Bounds on the lowest ²Σ⁺ and ⁴Π levels of CHeH⁶⁺ (line with spacings R and 3R/2, R = 0.8 bohr)

Three electrons move in the continuum around fixed nuclei: H, He and C lie on a line in that order, with spacings R and 3R/2, where R = 0.8. In atomic units Ĥ = h₁ + h₂ + h₃ + 1/r₁₂ + 1/r₁₃ + 1/r₂₃, with h = −∇²/2 − 1/r_H − 2/r_He − 6/r_C. Energies omit the nuclear repulsion, 2/0.8 + 12/1.2 + 6/2 = 15.5. The point group is C∞v, of whose rotations about the z axis only multiples of 45° are used to sort the states. In each of the sectors ²Σ⁺ (totally symmetric) and ⁴Π (transforming like x), the levels are E₀ ≤ E₁ ≤ …, with each multiplet counted once. Enclose E₀.

Bounds are rounded outwards (lower ones and ρ down, upper ones up). Percentage gaps come from the printed numbers.

The simplest bound unites the centres. With the hydrogen-like g_A = −∇²/2 − 9/r_A, h = (1/9)g_H + (2/9)g_He + (2/3)g_C, so dropping the repulsion and filling each g's shells gives at least −91.125 for doublets (1s² 2s) and −60.75 for quartets (1s 2s 2p). The states of h below −1.82 are counted by the eigenvalues above 1 of its Birman–Schwinger kernel. Expanding that in 1950 Sturmians, with a bound on the rest, shows that eigenvalue number 32 is at most 0.98, so there are only 31: 11×σ + 6×π + 3×δ + φ. Gaussian orbitals |i⟩ approximate those, and 4×σ + 2×π more allow for correlation. Bounds on their residuals prove h ≥ Σ eᵢ|i⟩⟨i| − 1.82(1 − P), where P projects on all 39. These are the main ones used below, with their radius about the centre of charge, their mean inverse distance from each kind of centre (which shows where they sit) and their e:

orbital | √⟨r²⟩ | ⟨1/r_H⟩ | ⟨1/r_He⟩ | ⟨1/r_C⟩ | e
1σ | 0.563 | 0.50 | 0.84 | 6.00 | −20.185
2σ | 0.807 | 0.95 | 2.10 | 1.19 | −8.331
1π | 0.950 | 0.52 | 0.82 | 1.52 | −6.549
3σ | 1.25 | 0.41 | 0.60 | 1.56 | −6.069
4σ | 1.1 | 1.22 | 1.48 | 1.19 | −5.676
2π | 1.4 | 0.73 | 0.96 | 0.82 | −4.239
5σ | 1.7 | 0.81 | 1.02 | 0.68 | −4.023
1δ | 1.6 | 0.48 | 0.64 | 0.76 | −3.605
1φ | 2.4 | 0.39 | 0.46 | 0.48 | −2.271

Without repulsion a configuration has its bare energy, the sum of its e. Bazley's projection restores part of the repulsion: by Cauchy–Schwarz, 1/r₁₂ is at least the operator that is (Q r₁₂ Q)⁻¹ on a set Q of orbital pairs and 0 elsewhere. One use of it is to split Ĥ into pairs, as half the sum of hᵢ + hⱼ + 2/rᵢⱼ. Each term is then above −26.584 (³Σ⁺) as a triplet and −34.052 (¹Σ⁺) as a singlet. That gives (3/4)(−26.584 − 34.052) ≥ −45.477 for doublets, which have on average 3/2 pairs of each kind, and (3/2)(−26.584) ≥ −39.876 for quartets, whose three pairs are all triplets. With the three projected repulsions kept together, a state with an electron outside P is only known to lie above the other two electrons' bound plus that electron's −1.82. That is a ceiling on the bounds, at −37.127 − 1.82 = −38.947 for doublets and −27.511 − 1.82 = −29.331 for quartets. With all pairs in Q, the sectors with the lowest bounds are:

sector | lowest configuration | bare | configurations | E₀ ≥
²Σ⁺ | (1σ)² 2σ | −20.185 − 20.185 − 8.331 = −48.701 | 2473 | −43.501
²Π | (1σ)² 1π | −20.185 − 20.185 − 6.549 = −46.919 | 3372 | −41.232
²Δ | (1σ)² 1δ | −20.185 − 20.185 − 3.605 = −43.975 | 2411 | −39.410
²Φ | (1σ)² 1φ | −20.185 − 20.185 − 2.271 = −42.641 | 1566 | ceiling
⁴Π | 1σ 2σ 1π | −20.185 − 8.331 − 6.549 = −35.065 | 1583 | −32.003
⁴Σ⁺ | 1σ 2σ 3σ | −20.185 − 8.331 − 6.069 = −34.585 | 1028 | −31.785
⁴Σ⁻ | 1σ (1π)² | −20.185 − 6.549 − 6.549 = −33.283 | 753 | −29.893
⁴Δ | 1σ 2σ 1δ | −20.185 − 8.331 − 3.605 = −32.121 | 1108 | −29.851
⁴Φ | 1σ 2σ 1φ | −20.185 − 8.331 − 2.271 = −30.787 | 715 | ceiling

The next bare energies in ²Σ⁺ are (1σ)² 3σ at −46.439, (1σ)² 4σ at −46.046 and (1σ)² 5σ at −44.393. The next bare energies in ⁴Π are 1σ 1π 3σ at −32.803, 1σ 2σ 2π at −32.755 and 1σ 1π 4σ at −32.410. With Q limited to pairs of the lowest orbitals (51 s in all), the ceiling and the first two levels' bounds are:

orbitals | ²Σ⁺ ceiling | E₀ ≥ | E₁ ≥ | ⁴Π ceiling | E₀ ≥ | E₁ ≥
2 | −39.428 | −44.112 | −43.678 | −29.430 | −34.160 | −32.805
4 | −39.421 | −44.105 | −43.671 | −29.430 | −32.259 | −31.850
5 | −39.372 | −44.050 | −43.229 | −29.425 | −32.249 | −31.845
8 | −39.347 | −43.975 | −41.556 | −29.380 | −32.181 | −30.872
13 | −39.343 | −43.961 | −41.550 | −29.375 | −32.137 | −30.422
18 | −39.317 | −43.922 | −41.474 | −29.365 | −32.123 | −30.388
31 | −39.304 | −43.903 | −41.448 | −29.361 | −32.103 | −30.364
35 | −39.281 | −43.865 | −41.418 | −29.352 | −32.076 | −30.331
39 | −38.947 | −43.501 | −40.994 | −29.331 | −32.003 | −30.302

For a normalized ψ of K symmetrized correlated Gaussians, λ = ⟨Ĥ⟩ is an upper bound and r = (Ĥ − λ)ψ is the residual. If λ < ρ ≤ E₁, then (Ĥ − E₀)(Ĥ − ρ) ≥ 0, which gives Temple's E₀ ≥ λ − ‖r‖²/(ρ − λ). Even with half its kinetic energy, h is certified to stay above −42. So with T the electrons' kinetic energy and any s > 0, Ĥ + c ≥ (T + s)/2 for c = 126 + s/2. Dividing the product by Ĥ + c discounts the residual's short wavelengths, and gives the weighted bound E₀ ≥ λ − μ(ρ + c)/(ρ − λ) for a certified μ ≥ 2⟨r|(T + s)⁻¹|r⟩. Both norms are rounded up far enough to cover the rounding of λ.

²Σ⁺ has ρ = −41, s = 50 and c = 151:

K | λ | ‖r‖² | μ | Temple's bound | weighted bound | seconds
4 | −42.521 | 492 | 0.675 | −366.0 | −91.338 | 0.3
8 | −42.932 | 255 | 0.191 | −175.0 | −53.807 | 0.6
16 | −43.043 | 154 | 0.0911 | −118.5 | −47.949 | 1.6
32 | −43.092 | 116 | 0.0264 | −98.6 | −44.481 | 4.0
64 | −43.105 | 51.0 | 0.00600 | −67.4 | −43.419 | 14
128 | −43.1075 | 28.2 | 0.00118 | −56.5 | −43.1691 | 47
256 | −43.1080 | 14.3 | 0.000211 | −49.90 | −43.1191 | 190

In the last row ρ − λ = 2.1080, so the weighted bound subtracts 0.000211·110/2.1080 ≤ 0.0111.

⁴Π has ρ = −30.31, s = 50 and c = 151 (its Gaussians also reach ⁴Φ, which Bazley's bound puts above −29.331):

K | λ | ‖r‖² | μ | Temple's bound | weighted bound | seconds
2 | −30.854 | 379 | 1.17 | −727.6 | −290.427 | 0.2
4 | −31.413 | 276 | 0.452 | −281.7 | −80.871 | 0.5
8 | −31.715 | 179 | 0.185 | −159.2 | −47.607 | 1.2
16 | −31.854 | 114 | 0.0883 | −105.7 | −38.757 | 3.1
32 | −31.914 | 90.7 | 0.0386 | −88.5 | −34.819 | 8.6
64 | −31.934 | 49.2 | 0.0112 | −62.3 | −32.767 | 26
128 | −31.939 | 25.3 | 0.00293 | −47.5 | −32.157 | 94

In the last row ρ − λ = 1.629, so the weighted bound subtracts 0.00293·120.69/1.629 ≤ 0.218.

Here are the lower bounds together. In brackets is each one's gap to the best upper bound, relative to the ionization energy (the ion's ground energy, from a separate trial function, less this level's upper bound: −36.753 + 43.108 = 6.355 for ²Σ⁺) and the mean electron repulsion (2.906 for ⁴Π).

method | ²Σ⁺ | ⁴Π
united centres | −91.125 (756%) | −60.75 (991%)
bare | −48.701 (88%) | −35.065 (108%)
pairs | −45.477 (37%) | −39.876 (273%)
Bazley, 39 orbitals | −43.501 (6.2%) | −32.003 (2.2%)
Temple | −49.90 (107%) | −47.5 (535%)
weighted | −43.1191 (0.17%) | −32.157 (7.5%)
E₀ ∈ | [−43.1191, −43.1080] | [−32.003, −31.939]

⁴Π − ²Σ⁺ is in [11.1050, 11.1801], and the first row whose bound on ⁴Π proves that order is "bare". Adding 15.5 for the centres puts ²Σ⁺ above −27.620, at least 6.727 above separated ground-state C⁴⁺ + He⁺ + H⁺ (at most −(6 − 5/16)² − 2 ≤ −34.347, by a screened 1s² trial function). Adding 15.5 for the centres puts ⁴Π above −16.503, at least 3.997 above separated ground-state C⁵⁺ + He⁺ + H (−18 − 2 − 1/2 = −20.5). The lowest doublet is ²Σ⁺, as the same methods give ²Π ≥ −41.232, ²Δ ≥ −39.410 and at least −38.947 in every other sector. The lowest quartet is ⁴Π, as the same methods give ⁴Σ⁺ ≥ −31.785, ⁴Σ⁻ ≥ −29.893, ⁴Δ ≥ −29.851 and at least −29.331 in every other sector. The last trial functions have these means, which are not bounds (Σ runs over the electrons or their pairs, and equivalent centres are averaged):

state | kinetic energy | r₁₂ | Σ1/rᵢⱼ | Σ1/r_H | Σ1/r_He | Σ1/r_C
²Σ⁺ | 35.571 | 0.985 | 5.235 | 2.138 | 3.944 | 12.315
⁴Π | 24.639 | 1.24 | 2.906 | 2.091 | 3.832 | 8.288